Laser alignment of 3-chlorobenzaldehyde at 3 GW/cm²

Treat 3-chlorobenzaldehyde (SMILES O=Cc1cccc(Cl)c1), with the dihedral C(on the substituted side)–C–C–O near 180°, as a rigid rotor with polarizabilities 20.87, 15.87 and 8.39 Å³ along its principal axes of inertia a, b and c (B3LYP/def2-SVPD), in a linearly polarized, nonresonant laser. With no angular momentum about the polarization, a state is a function of the polarization's direction n = (x, y, z) in that frame. In GHz, with L = −i n×∇ on the unit sphere, rounded rotational constants, a coupling of 0.3163 per Å³·GW/cm² and an isotropic shift dropped,

H = 3.16 L_x² + 0.804 L_y² + 0.641 L_z² − 11.8x² − 7.1y².

Ignoring nuclear spin, bound the ground level E, the distance δ to the lowest level that is odd under n → −n, and the alignment ⟨x²⟩. All claims are about this model, not about experiment.

Bounds, including derived ones, are rounded outwards (lower ones down, upper ones up). Percentages come from the printed numbers.

Write X = x², Y = y² and Z = z², so that X + Y + Z = 1. Since ‖(iL_x − w·yz)ψ‖² ≥ 0, L_x² ≥ w(Z − Y) − w²YZ for any real w, and cyclically for the other axes. The choices w = (−0.6, 2.96, −2.37) give

3.16 L_x² ≥ −1.896(Z − Y) − 1.1376YZ,
0.804 L_y² ≥ 2.37984(X − Z) − 7.0443264ZX,
0.641 L_z² ≥ −1.51917(Y − X) − 3.6004329XY,

so H ≥ U ≈ −7.901X − 6.7232Y − 4.2758Z − 1.1376YZ − 7.0443ZX − 3.6004XY. A quadratic on a triangle is lowest at a corner, or at a stationary point of an edge or of the inside. The corners give −7.9010, −6.7232 and −4.2758, and the stationary points −8.3159 at (0.757, 0, 0.243), −8.3085 at (0.664, 0.336, 0) and −8.3244 at (0.71, 0.147, 0.144). Hence E ≥ −8.325, where the potential alone gives −11.8.

The table shows what each square is worth, with the other w's optimized again. If the w's add to zero, U is the local energy of the exponential of a quadratic form, as in Barta's method. Slack is the distance to the best upper bound below, −7.8687956597, relative to the zero-point energy 3.93.

choice | bound | slack
all three free | −8.325 | 12%
sum zero: (−0.6, 3, −2.4) | −8.326 | 12%
without 3.16 L_x² | −8.481 | 16%
without 0.804 L_y² | −9.48 | 41%
without 0.641 L_z² | −9.06 | 30%

Here the third free parameter gains almost nothing over Barta's form.

From above, |x|² has ⟨x²⟩ = 5/7 and energy 1.445·4/3 − 11.8·5/7 − 7.1/7, so E ≤ −7.516, too high by 9.0% of the zero-point energy. To converge, keep the spherical harmonics of one parity up to degree J (Ritz's upper bound), and among the rest replace the potential by −11.8. That lowers H and leaves only degree J + 2 coupled, while higher degrees lie above 0.641(J + 4)(J + 5) − 11.8.

J (even, odd) | E | odd level | δ | time
0, 1 | [−9.5, −6.3] | [−8.1, −7.0] | [−1.8, 2.5] | 10 ms
2, 3 | [−7.91, −7.78] | [−7.647, −7.629] | [0.13, 0.29] | 10 ms
4, 5 | [−7.8690, −7.8678] | [−7.643415, −7.643325] | [0.2243, 0.2257] | 10 ms
6, 7 | [−7.8687960, −7.8687926] | [−7.64340469, −7.64340451] | [0.225387, 0.225392] | 20 ms
8, 9 | [−7.8687956642, −7.8687956597] | [−7.6434046712, −7.6434046707] | [0.225390, 0.225391] | 20 ms

This passes the three squares at J = 2. Without the laser δ would be 1.445, so it is now 0.16 of that. E is concave in the coefficient 11.8 of −x², with slope −⟨x²⟩. It is at least −7.80275 at 11.7 and −7.93513 at 11.9, and at most −7.86879 midway. So (−7.80275 + 7.86879)/0.1 ≤ ⟨x²⟩ ≤ (−7.86879 + 7.93513)/0.1, and the a axis of 3-chlorobenzaldehyde has 0.6604 ≤ ⟨x²⟩ ≤ 0.6634. The last Ritz state has means (0.662, 0.185, 0.153) for (X, Y, Z), uncertified.

Gaps and ratios use the printed bounds unless stated. Intermediate decimals and uncertified values are each rounded from full precision.